A stack of four layers of electrons and holes

Fermions with the Coulomb interaction fill parallel planes, each with density 1/(πr_s²) and a neutralizing background in that plane, with no tunnelling. In Hartree units, we bound the ground-state energy per particle, ε, for d = 0.8, 3 and 4.

Layer | Height z | Charge | r_s | Flavours | Principal masses
1 | 0 | −1 | 2 | 2 | 2, 4
2 | d | 1 | 2 | 1 | 0.5
3 | 2d | −1 | 2 | 2 | 1
4 | 3d | 1 | 3 | 6 | 2

Bounds on ε are rounded outwards (lower ones down, upper ones up). Gaps and the trial's gain come from the printed numbers.

A layer with ν flavours has kinetic energy at least t = 1/(ν m r_s²), and its Fermi sea has the exchange energy −8/(3π√ν r_s), with m the masses' geometric mean and exchange reduced by the ellipse. From above, each layer is independently a sea, a polarized sea or a crystal (a polarized determinant of Gaussians on a triangular lattice). Let x be its share of the particles.

Layer | Share x | t | Exchange | Best state | Kinetic | Potential
1 | 9/31 | 0.0442 | −0.298 | crystal | 0.1181 | −0.4584
2 | 9/31 | 0.5000 | −0.424 | sea | 0.5000 | −0.4244
3 | 9/31 | 0.1250 | −0.300 | sea | 0.1250 | −0.3001
4 | 4/31 | 0.00926 | −0.116 | crystal | 0.0704 | −0.3061
So Σxt = 0.1955 and ε ≤ −0.158.

From below (Onsager, Lieb–Narnhofer), smear each charge of layer i, and its background, over a ball of radius Rᵢ, and let zᵢⱼ be the layers' distances. By Newton's theorem that can only lower repulsion, and leaves attraction alone if Rᵢ + Rⱼ ≤ zᵢⱼ. The smeared energy is positive, once the self-energies 3x/(5R) are added. A sheet's potential is −2πn|z|, so unsmearing the backgrounds costs xᵢ⟨|zᵢⱼ + h − h′| − zᵢⱼ⟩/r_s,j² for each ordered pair of layers, h and h′ being heights in their balls. Within a layer that's 18xR/(35r_s²). For hollow shells 3/5 and 18/35 become 1/2 and 2/3.

d = 0.8 | 1 | 2 | 3 | 4
R | 0.43 | 0.37 | 0.43 | 0.37
R/r_s | 0.22 | 0.19 | 0.22 | 0.12
self-energy | 0.4051 | 0.4708 | 0.4051 | 0.2092
own background | 0.0161 | 0.0138 | 0.0161 | 0.0027
Opposite charges about touch for 1–2 (0.43 + 0.37 ≤ 0.8), 2–3 (0.37 + 0.43 ≤ 0.8) and 3–4 (0.43 + 0.37 ≤ 0.8). No two layers' balls overlap. So ε ≥ 0.1955 − 1.4902 − 0.0487, which certifies −1.344.

d = 3 | 1 | 2 | 3 | 4
R | 1.54 | 1.46 | 1.54 | 1.46
R/r_s | 0.77 | 0.73 | 0.77 | 0.49
self-energy | 0.1131 | 0.1193 | 0.1131 | 0.0530
own background | 0.0575 | 0.0545 | 0.0575 | 0.0108
Opposite charges about touch for 1–2 (1.54 + 1.46 ≤ 3), 2–3 (1.46 + 1.54 ≤ 3) and 3–4 (1.54 + 1.46 ≤ 3). No two layers' balls overlap. So ε ≥ 0.1955 − 0.3985 − 0.1803, which certifies −0.384.

d = 4 | 1 | 2 | 3 | 4
R | 2 | 2 | 1.91 | 2.09
R/r_s | 1.0 | 1.0 | 0.96 | 0.70
self-energy | 0.0871 | 0.0871 | 0.0912 | 0.0370
own background | 0.0747 | 0.0747 | 0.0713 | 0.0154
Opposite charges about touch for 1–2 (2 + 2 ≤ 4), 2–3 (2 + 1.91 ≤ 4) and 3–4 (1.91 + 2.09 ≤ 4). No two layers' balls overlap. So ε ≥ 0.1955 − 0.3024 − 0.2361, which certifies −0.343.

ε ≥ | d = 0.8 | d = 3 | d = 4
equal shells | −1.117 (R = 0.4) | −0.370 (R = 1.5) | −0.361 (R = 1.8)
unequal shells | −1.110 | −0.370 | −0.358
unequal balls | −1.344 | −0.384 | −0.343
best gap/0.354, the trial's gain over Σxt | 269% | 60% | 52%